Ising model on the edge-decorated honeycomb lattice, with J₁, J₂ and Y

The infinite edge-decorated honeycomb lattice has sites (2,0), (0,2) of type A and (3,0), (1,1), (0,3) of type B, repeated with periods (2,2) and (−2,4), with metric R² = x² + xy + y². Each site has a spin σ = ±1, and H = Σ J σᵢσⱼ + Σ Y σᵢσⱼσₖσₗ, counting each pair once, with couplings labelled by symmetry class. Y acts on every image of the centred triangle (2,−1), (2,0), (3,0), (1,1) (2/5 per site).

class | R² | example | pairs per site
1 | 1 | (2,0) to (1,1), A–B | 6/5
2 | 3 | (3,0) to (1,1), B–B | 6/5

Bound the ground-state energy per site, E₀, for (J₁, J₂, Y) = (−8, 6, −3), (3, 2, −1) and (4, 1, −1).

With spatial averages C = ⟨σᵢσⱼ⟩ and U = ⟨σᵢσⱼσₖσₗ⟩, the energy per site is E = (6/5)J₁C₁ + (6/5)J₂C₂ + (2/5)YU. An inequality that holds in every state of a small cluster can be averaged over all the cluster's symmetry images. That makes it a linear constraint on these moments in any configuration, periodic or not. Below, a, b, c, … are the values on a cluster's sites, in order, and brackets give the classes of their pairs. Each step adds a constraint that the last optimum violates, and minimizes E again. The steps were picked from a wider search, with the final certificate known.

For (−8, 6, −3), E = −(48/5)C₁ + (36/5)C₂ − (6/5)U. Term by term, E ≥ −18 at the moments (C₁, C₂, U) = (1, −1, 1).
On the triangle a (2,0), b (3,0), c (1,1) [ab, ac in class 1; bc in 2], ⟨(b+c−a)²⟩ = 3 − 4C₁ + 2C₂ ≥ 1, as the sum is odd, so L₁ = 1 − 2C₁ + C₂ ≥ 0. It was −2 at the last optimum; now linear programming gives E ≥ −42/5 at (0, −1, 1).
On the equilateral triangle a (2,−1), b (3,0), c (1,1) [all pairs in class 2], (a+b+c)² ≥ 1 gives L₂ = 1 + 3C₂ ≥ 0. It was −2; now E ≥ −34/5 at (1/3, −1/3, 1).
On the centred triangle a (2,−1), b (2,0), c (3,0), d (1,1) [ab, bc, bd in 1; ac, ad, cd in 2; abcd in U], ⟨(1−a)(1+b)(1−c)(1−d) + (1+a)(1−b)(1+c)(1+d)⟩ = 2 − 6C₁ + 6C₂ − 2U, so L₃ = 1 − 3C₁ + 3C₂ − U ≥ 0. It was −2; now E ≥ −22/5 at (1/3, −1/3, −1).
The certificate is E + 22/5 = (12/5)L₁ + (8/5)L₃ + (2/5)(1 + U), in which no term is negative. From above, a search of periodic cells suggests σ = +1 only where x − y ≡ 0 mod 6 (5-site cell). Per cell 2 of 6 and 4 of 6 pairs are antiparallel, which matches the optimum, so E₀ = −22/5.
Relative to the ordering energy (a uniformly random configuration’s energy minus this one’s), 22/5, the gap went 309%, 91%, 55%, 0, and dropping one constraint reopens it to 36% (L₁) or 55% (L₃). For general couplings the multipliers are (−6J₁ − 6J₂)/5 on L₁, (2J₁ + 4J₂)/5 on L₃ and (2J₁ + 4J₂ + 2Y)/5 on (1 + U). Varying Y alone, the proof holds for Y ≥ −4. Below −4 the structure is beaten by σ = +1 everywhere, with moments (1, 1, 1).

For (3, 2, −1), E = (18/5)C₁ + (12/5)C₂ − (2/5)U. With L₁ to L₃, E ≥ −24/5 at (−1, −1/3, 1).
On the sites of L₁, (a+b+c)² ≥ 1 gives L₄ = 1 + 2C₁ + C₂ ≥ 0. It was −4/3; now E ≥ −12/5 at (−1/3, −1/3, 1).
The certificate is E + 12/5 = (1/5)L₂ + (9/5)L₄ + (2/5)(1 − U). Take σ = +1 only where x + y ≡ 1 mod 2 (5-site cell). Per cell 4 of 6 and 4 of 6 pairs are antiparallel, which matches the optimum, so E₀ = −12/5.
Relative to the ordering energy, 12/5, the gap went 100%, 0, and dropping one constraint reopens it to 100% (L₄). Dropping just L₂ costs nothing. As C₁ = −1/3 − (1/6)L₂ + (1/2)L₄, any configuration within ε of E₀ has −1/3 − (5/6)ε ≤ C₁ ≤ −1/3 + (5/18)ε.

For (4, 1, −1), E = (24/5)C₁ + (6/5)C₂ − (2/5)U. With L₁ to L₄, E ≥ −4 at (−1, 1, 1).
On the centred triangle a (2,−1), b (2,0), c (3,0), d (1,1), add these lines, whose means follow the arrows:
  ab + bc + bd → 3C₁
  −(ac + ad + cd) → −3C₂
  −3abcd → −3U
Over 2⁴ states the least sum is −3, so L₅ = 1 + C₁ − C₂ − U ≥ 0. It was −2; now E ≥ −16/5 at (−1, 1, −1).
The certificate is E + 16/5 = (8/5)L₄ + (2/5)L₅ + (6/5)(1 + C₁). Take σ = −1 on type A and σ = +1 on type B. Per cell 6 of 6 and 0 of 6 pairs are antiparallel, which matches the optimum, so E₀ = −16/5.
Relative to the ordering energy, 16/5, the gap went 25%, 0, and dropping one constraint reopens it to 67% (L₄) or 25% (L₅). For general couplings the multipliers are (6J₂ − 2Y)/5 on L₄, −2Y/5 on L₅ and (6J₁ − 12J₂ + 6Y)/5 on (1 + C₁). Varying Y alone, the proof holds for −2 ≤ Y ≤ 0. Below −2 the structure is beaten by σ = +1 only where x + y ≡ 1 mod 2 (5-site cell), with moments (−1/3, −1/3, 1).

The searches whose results were kept took 0.02 s, with candidate clusters and inequalities already listed.